Sum-rule bounds on the Van Vleck susceptibility of H₂BPH₂

H₂BPH₂ has the twofold axis z pointing from B to P, and its two ends twisted by τ from the planar (yz) form. It has B–H = 1.20 Å, B–P = 1.79 Å, P–H′ = 1.40 Å, ∠HBP = 118°, ∠H′PB = 126° and τ = 0°. Ĥ is the Coulomb Hamiltonian of 8 electrons (16 more are frozen) in 8 orbitals: 2b₂² 7a₁² 3b₂² 2b₁² of Hartree–Fock (RHF) in aug-cc-pVDZ, and the 4 virtual combinations spanning their coupled response to a magnetic field along y. Its rounded integrals define a finite-basis problem, not the continuum one. Energies are in Eh, with totals counted from E(RHF) = −367.715 Eh. The Fock levels are 2b₂ −0.572 (47% on H′), 7a₁ −0.493, 3b₂ −0.493, 2b₁ −0.333 (82% on P), v₁ 0.126, v₂ 0.300, v₃ 0.366 and v₄ 0.542. Percentages are uncertified weights of orbitals on sets of like atoms and, below, of vectors in excitations i → a of the RHF determinant (only the largest are listed).

ψ is the lowest of 468 ¹A₁ states (in C₂v). An excited state n, at ω above it, has strength s = |⟨n|L_y|ψ⟩|², with the electrons' angular momentum taken about the centre of nuclear charge. Bound ξ_yy = ½Σs/ω in atomic units, from the sums m_k = Σsωᵏ, which are expectation values in ψ, and a sharp floor under ω. Bounds are rounded outwards. Widths are taken from the printed bounds; other table entries, intermediate steps and diagnostics use unrounded values.

L_y takes ψ into 432 excited ¹B₁ states, as 34% 7a₁ → v₁, 23% 3b₂ → v₄ and 19% 3b₂ → v₃. The lowest (97% 7a₁ → v₁) has ω ≥ Δ = 0.336. Both ψ and Δ come from an untimed diagonalization, and are then verified. The sums are m₀ = 13.4542, m₁ = 7.78518, m₂ = 5.02229 and m₃ = 3.50424. Putting every ω at Δ gives Unsöld's ξ_yy ≤ ½m₀/Δ = 6.7271/0.336 ≈ 20.1. The mean is a₁ = m₁/m₀ = 0.57864, so by convexity ξ_yy ≥ 6.7271/0.57864 ≈ 11.6. With the variance b₁² = m₂/m₀ − a₁² ≈ 0.03846, the worst case is a 2×2 matrix with elements a₁, b₁ and a* that has one level at Δ. That needs a* = 0.336 + 0.03846/(0.57864 − 0.336) ≈ 0.4945, so ξ_yy ≤ 6.7271/(0.57864 − 0.03846/0.4945) ≈ 13.5. From m₃ the true element is a₂ ≈ 0.5773, and 6.7271/(0.57864 − 0.03846/0.5773) ≈ 13.13 is a lower bound again. In general the sums through m_2k fix k Lanczos steps, and ξ_yy = ½m₀/(a₁ − b₁²/(a₂ − b₂²/…)). As the derivatives of 1/ω alternate in sign, this is too low when cut off after a_k (Gauss), and too high when closed by the a* that puts a pole at Δ (Radau):
k | a_k | b_k | a* | ξ_yy ≥ | ≤ | width/middle
1 | 0.5786 | 0.1961 | 0.4945 | 11.6 | 13.5 | 15%
2 | 0.5773 | 0.1928 | 0.7851 | 13.13 | 13.30 | 1.3%
3 | 1.006 | 0.3640 | 0.9364 | 13.256 | 13.278 | 0.17%
4 | 1.246 | 0.4378 | 0.9545 | 13.2714 | 13.2748 | 0.026%

The 4 steps take 1 ms. At k = 2, Gauss puts the rounded strengths 6.70 at 0.382 and 6.75 at 0.774, and Radau 4.78 at 0.336, 7.30 at 0.671 and 1.38 at 0.934. The uncertified spectrum's main lines are 4.41 at 0.337 (97% 7a₁ → v₁), 2.24 at 0.595 (76% 3b₂ → v₃) and 2.33 at 0.745 (52% 3b₂ → v₄). Radau's pole at Δ gives 54% of its bound, and the real level 49% of ξ_yy. The upper side has 12% of the unrounded slack.

For comparison, coupled Hartree–Fock with all electrons and all of aug-cc-pVDZ gives ξ_yy = 17.0 (uncertified).

Changing P–H′ from 1.40 Å, with new orbitals:
P–H′ | Δ | m₀ | a₁ | b₁ | ξ_yy at k = 1 | at k = 4
1.20 Å | 0.336 | 13.49 | 0.5876 | 0.207 | [11.4, 13.5] | [13.2587, 13.2625]
1.60 Å | 0.336 | 13.34 | 0.5710 | 0.189 | [11.6, 13.5] | [13.2382, 13.2412]
1.90 Å | 0.273 | 13.03 | 0.5598 | 0.191 | [11.6, 14.0] | [13.2670, 13.2735]

So ξ_yy is lower at 1.60 Å than at any other value shown.